Bound states of a network with seven attractive vertices and two leads

The wires are AB, AC, AE, BD, CE, CF, FG, FI, GH, HJ, JK, JL of length 1. Half-infinite leads start at D and J. A continuous ψ has the energy ∫ψ′² + Σαψ(vertex)², with α = −1 at A, B, C, D, E, G and H; α = 0 at F, I, J, K and L. Count the levels λ = −κ² below the continuum, and bound them.

Bounds on λ and κ are rounded outwards (lower ones down, upper ones up), and for the supersolution κ coth κℓ is rounded down and κ/sinh κℓ up. Percentages and factors come from the printed bounds, and are rounded up.

For given vertex values, named after the vertices, the least energy is approached with ψ linear on the wires and nearly constant on the leads:

2A² + B² + 2C² + E² + 3F² + G² + H² + I² + 3J² + K² + L² − 2AB − 2AC − 2AE − 2BD − 2CE − 2CF − 2FG − 2FI − 2GH − 2HJ − 2JK − 2JL
= (I − F)² + (K − J)² + (L − J)² + (J − H)² + (B − A − D)² − (D + A)² + 2(A − C/2 − E/2)² + (1/2)(E − 3C)² − 3(C + F/3)² + (7/3)(F − 3G/7)² + (4/7)(G − 7H/4)² − (7/4)H².

With three negative squares, there are exactly three negative levels.

Cutting every wire at its midpoint lowers all levels, and forcing ψ = 0 at a vertex's neighbours raises the lowest. Either way, each attractive vertex is left at the centre of a star, whose κ solves one equation.

vertex | cut star | pinned star
A, C | κ[3 tanh(κ/2)] = 1, κ ≤ 0.84 | unbound: Σ1/ℓ = 3 ≥ 1
B, E, G, H | κ[2 tanh(κ/2)] = 1, κ ≤ 1.044 | unbound: Σ1/ℓ = 2 ≥ 1
D | κ[1 + tanh(κ/2)] = 1, κ ≤ 0.739 | unbound: Σ1/ℓ = 1 ≥ 1

So λ₁ ≥ −1.09. No pinned star binds, though the network does.

For given vertex values, the least energy plus κ²∫ψ² is a quadratic form. Its matrix Q has the diagonal α + κ×(leads) + Σκ coth κℓ and the off-diagonals −κ/sinh κℓ. At κ = 0.87, (κ coth κℓ, κ/sinh κℓ) is (1.240, 0.885) for ℓ = 1. Rounded down and applied to (43, 50, 35, 40, 47, 15, 17, 13, 11, 4, 3, 3), Q gives

A: 2.720×43 − 0.885×(50 + 35 + 47) = 0.14
B: 1.480×50 − 0.885×(43 + 40) = 0.545
C: 2.720×35 − 0.885×(43 + 47 + 15) = 2.275
D: 1.110×40 − 0.885×50 = 0.15
E: 1.480×47 − 0.885×(43 + 35) = 0.53
F: 3.720×15 − 0.885×(35 + 17 + 11) = 0.045
G: 1.480×17 − 0.885×(15 + 13) = 0.38
H: 1.480×13 − 0.885×(17 + 4) = 0.655
I: 1.240×11 − 0.885×15 = 0.365
J: 4.590×4 − 0.885×(13 + 3 + 3) = 1.545
K: 1.240×3 − 0.885×4 = 0.18
L: 1.240×3 − 0.885×4 = 0.18

Such a positive vector with no negative row (a supersolution) makes Q positive semidefinite, so λ₁ ≥ −0.7569. In general Q has one negative pivot for each level below −κ². Take the pivots from A to L.

At κ = 0.86 they are 2.71, 1.18, 2.34, 0.409, 0.169, 1.63, 0.987, 0.674, 0.234, 2.00, 0.842, 0.659, and at 0.859 the negative one is J's −0.55, so −0.7396 ≤ λ₁ ≤ −0.7378.
At κ = 0.662 they are 2.43, 0.927, 1.93, −0.196, 1.71, 3.12, 1.01, 0.423, 0.632, 1.54, 0.579, 0.033, and at 0.661 the negative ones are D's −0.20 and L's −0.0082, so −0.4383 ≤ λ₂ ≤ −0.4369.
At κ = 0.447 they are 2.20, 0.705, 1.51, −1.04, 0.083, −1.86, 1.64, 0.559, 1.26, 1.76, 0.534, 0.0025, and at 0.446 the negative ones are D's −1.0, F's −2.1 and L's −0.065, so −0.19981 ≤ λ₃ ≤ −0.19891.

Against those upper bounds, κ² of the deepest cut stars overstates the binding energies by at most 48%, a factor of 2.5 and a factor of 5.5, and the supersolution, with κ set just above the numerical ground state's, overstates the first by at most 2.6%.

With R the inverse of the zero-energy form's matrix, changing one α by −1/Rᵥᵥ makes that form singular, and a level passes through zero.

vertex | α | Rᵥᵥ | the count becomes
A | −1 | −1/7 | 2 for α ≥ 6
B | −1 | 0 | 3 for every α
C | −1 | −2/7 | 2 for α ≥ 5/2
D | −1 | −8/7 | 2 for α ≥ −1/8 ≈ −0.125
E | −1 | −4/7 | 2 for α ≥ 3/4
F | 0 | 3/7 | 4 for α < −7/3
G | −1 | 0 | 3 for every α
H | −1 | −4/7 | 2 for α ≥ 3/4
I | 0 | 10/7 | 4 for α < −7/10 ≈ −0.700
J | 0 | 3/7 | 4 for α < −7/3
K | 0 | 10/7 | 4 for α < −7/10 ≈ −0.700
L | 0 | 10/7 | 4 for α < −7/10 ≈ −0.700